Young-diagram inequalities for the SU(3) ladder with staggered dimerization

For each n ∈ ℤ, the sites aₙ and bₙ have three states (colours), P swaps two sites, and

H = Σₙ [2 P(bₙ, aₙ₊₁) + 3 P(aₙ, bₙ₊₁) + P(aₙ, bₙ)].

Bound the ground-state energy per cell, e, in exact rationals.

Bounds and percentage ranges are rounded outwards (lower ends down, upper ends up), but values after ≈ are rounded to the nearest. The gap and percentages come from the printed bounds.

Averaged over n, let x = ⟨P(bₙ, aₙ₊₁)⟩, y = ⟨P(aₙ, bₙ₊₁)⟩ and z = ⟨P(aₙ, bₙ)⟩, so that e = 2x + 3y + z. A block here is two groups of sites, with one coupling inside each and one between them. The sum P(A) of all swaps in a group equals Σ(column − row) over the boxes of its Young diagram, which has at most three rows and is written by row lengths. The swaps across are P(A; B) = P(A ∪ B) − P(A) − P(B), and α⊗β → γ gives the diagrams of A, B and A ∪ B. A block's lowest level, averaged over its images under the lattice's symmetries, is a linear inequality on the means, and a linear program combines these.

Single bonds give x ≥ −1, y ≥ −1 and z ≥ −1, so e ≥ −2 − 3 − 1 = −6. Such blocks of three gain nothing in x, y and z alone.

Blocks of four sites:
- P(a₁, a₂; b₁, b₂) is least for [11]⊗[2] → [211], at −2 + 1 − 1 = −2, tied with [2]⊗[11] → [211] and [2]⊗[2] → [22], so x + y + 2z ≥ −2 (the last optimum had −4).
Then e = (3/2)x + (1/2)(x + y + 2z) + (5/2)y ≥ −3/2 − 1 − 5/2 = −5. An optimal point is x = −1, y = −1, z = 0. Such blocks of five or six gain nothing in x, y and z alone.

Bring in the uncoupled p = ⟨P(aₙ, aₙ₊₂) + P(bₙ, bₙ₊₂)⟩/2, which must cancel in the end:
- P(b₁, b₂, b₃, a₄; a₂) is least for [22]⊗[1] → [221], at −2 − 0 = −2, tied with [31]⊗[1] → [311], so x + y + z + p ≥ −2.
- 2P(a₁, a₃; b₂) − P(a₁, a₃) is least for [11]⊗[1] → [111], at 2(−3 + 1) − (−1) = −3, tied with [2]⊗[1] → [21], so 2x + 2y − p ≥ −3.
Then e = (1/5)(x + y + 2z) + (3/5)(x + y + z + p) + (3/5)(2x + 2y − p) + y ≥ −2/5 − 6/5 − 9/5 − 1 = −22/5 = −4.4. An optimal point is x = −3/5, y = −1, z = −1/5, p = −1/5.

All two-group blocks of up to six among seven consecutive sites (ordered a₁, b₁, a₂, …), with 9 unknowns, give e ≥ −321/73 ≈ −4.3973 from 7 inequalities, a separate certificate that is not printed. The uncoupled p was picked with hindsight, by trying subsets of the means in this program's certificate.

From above, take products of antisymmetrized blocks. A swap is −1 inside one, and between blocks its mean is the chance of equal colours. Periods of 1, 2, 3 and 4 cells were searched.
- Single sites, repeated every cell: give colour 1 to a₁ and colour 2 to b₁. Then x = 0, y = 0 and z = 0, so e ≤ 0.
- Pairs, repeated every three cells: antisymmetrize a₁b₂ in colours {1, 2}, a₂b₃ in colours {2, 3} and a₃b₄ in colours {1, 3}. Then x = 1/4, y = −1 and z = 1/4, so e ≤ −9/4 = −2.25.
- Up to three sites, repeated every three cells: antisymmetrize a₁b₂a₃ in a singlet and b₁a₂b₃ in a singlet. Then x = (−2×1 + 1/3)/3 = −5/9, y = (−2×1 + 1/3)/3 = −5/9 and z = 1/3, so e ≤ −22/9 ≈ −2.4444.

Numerically, weighted clusters of 9 sites certify e ≥ −3.739 (1 s), and a matrix-product state of bond dimension 32 certifies e ≤ −3.271 (4 s). The gap between the rational bounds −321/73 (from all two-group blocks) and −22/9 is 1.95, about 37% of the best upper bound's depth below the infinite-temperature energy of 2. By the numerical bounds, the rational lower bound's own error is 33 to 58% of that gap.

The matrix-product state has x = −0.514, y = −0.780, z = 0.097 and p = 0.087 (uncertified). Its excess over −22/5, which includes its own error, is the sum of each inequality's slack times its multiplier:

inequality | slack | multiplier | product
x + y + 2z ≥ −2 | 0.900 | 1/5 | 0.180
x + y + z + p ≥ −2 | 0.890 | 3/5 | 0.534
2x + 2y − p ≥ −3 | 0.325 | 3/5 | 0.195
y ≥ −1 | 0.220 | 1 | 0.220

These products, from the rounded means, add up to 1.129.

With coupling J on the z bonds, e = 2x + 3y + Jz. Leaving out the uncoupled pairs, the inequalities above give:

J | optimal x, y, z | e ≥
0 to 4 | −1, −1, 0 | −5
4 to 12 | 1, −1, −1 | −1 − J